30 free fermions in a floor plan of twelve rectangles

· · · A ·
B C D E F
G H I · ·
· J K L ·

The lettered columns are 2, 2, 2, 2 and 3 wide, and the rows, from the top, 1, 1, 2 and 1 high. Spinless fermions fill the lowest 30 levels λₙ of the continuum −∇² in their union, which has hard walls. Bound each level and the total energy. What would spin change?

Bounds are rounded outwards (lower ones down, upper ones up). Gaps and percentages come from the printed bounds.

With area 31, the Li–Yau bound on the sum is 2π×30²/31 ≥ 182.4. Cutting the region into rectangles, and freeing each side that isn't entirely wall, lowers every level. A rectangle's levels are π² times the sum of (half-waves/length)² along x and y:

piece | size | hard on | levels/π²
AE | 2×2 | bottom, top | 0 + (1/2)² = 1/4; (1/2)² + (1/2)² = 1/2; 0 + 1 = 1; (1/2)² + 1 = 5/4; 1 + (1/2)² = 5/4; too high: 1 + 1 = 2
BG | 2×3 | left, bottom, top | (1/4)² + (1/3)² = 25/144; (1/4)² + (2/3)² = 73/144; (3/4)² + (1/3)² = 97/144; (3/4)² + (2/3)² = 145/144; (1/4)² + 1 = 17/16; too high: (3/4)² + 1 = 25/16
CDHIJK | 4×4 | bottom, top | 0 + (1/4)² = 1/16; (1/4)² + (1/4)² = 1/8; 0 + (1/2)² = 1/4; (1/4)² + (1/2)² = 5/16; (1/2)² + (1/4)² = 5/16; (1/2)² + (1/2)² = 1/2; 0 + (3/4)² = 9/16; (1/4)² + (3/4)² = 5/8; (3/4)² + (1/4)² = 5/8; (1/2)² + (3/4)² = 13/16; (3/4)² + (1/2)² = 13/16; 0 + 1 = 1; (1/4)² + 1 = 17/16; 1 + (1/4)² = 17/16; (3/4)² + (3/4)² = 9/8; (1/2)² + 1 = 5/4; 1 + (1/2)² = 5/4; too high: 0 + (5/4)² = 25/16
F | 3×1 | right, bottom, top | (1/6)² + 1 = 37/36; (1/2)² + 1 = 5/4; too high: (5/6)² + 1 = 61/36
L | 2×1 | right, bottom, top | (1/4)² + 1 = 17/16; too high: (3/4)² + 1 = 25/16

Hard partitions raise every level:

piece | size | levels/π²
AE | 2×2 | (1/2)² + (1/2)² = 1/2; (1/2)² + 1 = 5/4; 1 + (1/2)² = 5/4; too high: 1 + 1 = 2
BG | 2×3 | (1/2)² + (1/3)² = 13/36; (1/2)² + (2/3)² = 25/36; 1 + (1/3)² = 10/9; (1/2)² + 1 = 5/4; 1 + (2/3)² = 13/9; too high: 1 + 1 = 2
CDHIJK | 4×4 | (1/4)² + (1/4)² = 1/8; (1/4)² + (1/2)² = 5/16; (1/2)² + (1/4)² = 5/16; (1/2)² + (1/2)² = 1/2; (1/4)² + (3/4)² = 5/8; (3/4)² + (1/4)² = 5/8; (1/2)² + (3/4)² = 13/16; (3/4)² + (1/2)² = 13/16; (1/4)² + 1 = 17/16; 1 + (1/4)² = 17/16; (3/4)² + (3/4)² = 9/8; (1/2)² + 1 = 5/4; 1 + (1/2)² = 5/4; (3/4)² + 1 = 25/16; 1 + (3/4)² = 25/16; (1/4)² + (5/4)² = 13/8; (5/4)² + (1/4)² = 13/8; (1/2)² + (5/4)² = 29/16; (5/4)² + (1/2)² = 29/16; too high: 1 + 1 = 2
F | 3×1 | (1/3)² + 1 = 10/9; (2/3)² + 1 = 13/9; too high: 1 + 1 = 2
L | 2×1 | (1/2)² + 1 = 5/4; too high: 1 + 1 = 2

Crouzeix–Raviart levels μₙ on triangles of diameter at most h give 1/λₙ ≤ 1/μₙ + (0.1893h)² (Liu). This proves λ₃₅ ≥ 18.4, which lets the Lehmann–Goerisch method turn 34 piecewise polynomial Ritz functions into lower bounds. Level by level, there are four lower bounds and two upper ones:

n | ≥ cut | ≥ enclosing 11×5 box | ≥ Liu | ≥ Lehmann | ≤ Ritz | ≤ partitioned
1 | 0.61 | 0.47 | 1.01 | 1.01797 | 1.01798 | 1.24
2 | 1.23 | 0.72 | 1.93 | 1.93609 | 1.93610 | 3.09
3 | 1.71 | 1.12 | 2.95 | 2.97087 | 2.97089 | 3.09
4 | 2.46 | 1.66 | 3.19 | 3.20853 | 3.20854 | 3.57
5 | 2.46 | 1.69 | 4.31 | 4.35266 | 4.35269 | 4.94
6 | 3.08 | 1.90 | 4.48 | 4.52590 | 4.52593 | 4.94
7 | 3.08 | 2.31 | 5.07 | 5.10857 | 5.10859 | 6.17
8 | 4.93 | 2.43 | 5.58 | 5.62045 | 5.62047 | 6.17
9 | 4.93 | 2.88 | 6.11 | 6.15992 | 6.15994 | 6.86
10 | 5.00 | 3.33 | 7.03 | 7.09676 | 7.09679 | 8.02
11 | 5.55 | 3.61 | 7.55 | 7.63281 | 7.63284 | 8.02
12 | 6.16 | 3.63 | 7.70 | 7.78760 | 7.78764 | 10.49
13 | 6.16 | 3.87 | 9.13 | 9.24698 | 9.24704 | 10.49
14 | 6.64 | 4.28 | 9.29 | 9.46391 | 9.46406 | 10.97
15 | 8.01 | 4.39 | 9.94 | 10.06275 | 10.06282 | 10.97
16 | 8.01 | 4.51 | 10.32 | 10.44564 | 10.44571 | 11.11
17 | 9.86 | 4.85 | 10.50 | 10.62745 | 10.62753 | 12.34
18 | 9.86 | 5.57 | 10.78 | 10.91307 | 10.91314 | 12.34
19 | 9.93 | 5.59 | 11.01 | 11.14814 | 11.14822 | 12.34
20 | 10.14 | 5.61 | 11.15 | 11.29042 | 11.29049 | 12.34
21 | 10.48 | 6.39 | 11.68 | 11.83419 | 11.83427 | 12.34
22 | 10.48 | 6.48 | 12.18 | 12.33464 | 12.33469 | 12.34
23 | 10.48 | 6.64 | 12.34 | 12.50630 | 12.50651 | 14.26
24 | 10.48 | 6.79 | 13.42 | 13.60310 | 13.60323 | 14.26
25 | 11.10 | 7.00 | 13.80 | 14.01156 | 14.01207 | 15.43
26 | 12.33 | 7.05 | 13.92 | 14.12548 | 14.12591 | 15.43
27 | 12.33 | 7.54 | 14.61 | 14.83633 | 14.83719 | 16.04
28 | 12.33 | 7.62 | 14.88 | 15.14155 | 15.14251 | 16.04
29 | 12.33 | 8.18 | 15.67 | 15.92342 | 15.92435 | 17.89
30 | 12.33 | 8.35 | 16.26 | 16.54397 | 16.54652 | 17.89

Below, bracketing sums the cut and partitioned columns, and the finer Liu row and the last row sum theirs. The other rows are separate runs. Rows with a polynomial degree use Lehmann–Goerisch and Ritz, on meshes that are plain or graded towards the re-entrant corners. Liu's totals are compared with the last upper bound.

method | size | total ≥ | total ≤ | gap/upper | time
bracketing | 5 and 5 pieces | 224 | 312 | 28% | –
Liu, h = 0.56 | 646 edges | 236.1 | – | 16% | 0.2 s
Liu, h = 0.14 | 10792 edges | 277.7 | – | 1.3% | 3.4 s
degree 2 | 191 functions | no bound, as Ritz value 34 is 20.31 | 299.6 | – | 20 ms
degree 3 | 457 functions | 271 | 283 | 4.2% | 80 ms
degree 3, graded | 1003 functions | 276.3 | 282.4 | 2.2% | 0.2 s
degree 5, graded | 4431 functions | 281.4770 | 281.4847 | 0.0027% | 0.7 s

With spin ½, the 30 particles can share orbitals.

up, down | lower | upper | share of the polarized energy
29, 1 | 265.95 | 265.96 | 94%
28, 2 | 251.96 | 251.97 | 90%
27, 3 | 239.79 | 239.80 | 85%
26, 4 | 228.16 | 228.17 | 81%
25, 5 | 218.39 | 218.40 | 78%
24, 6 | 208.90 | 208.91 | 74%
23, 7 | 200.41 | 200.42 | 71%
22, 8 | 193.52 | 193.53 | 69%
21, 9 | 187.35 | 187.36 | 67%
20, 10 | 182.61 | 182.62 | 65%
19, 11 | 178.95 | 178.96 | 64%
18, 12 | 175.59 | 175.60 | 62%
17, 13 | 173.92 | 173.94 | 62%
16, 14 | 172.76 | 172.77 | 61%
15, 15 | 172.38 | 172.39 | 61%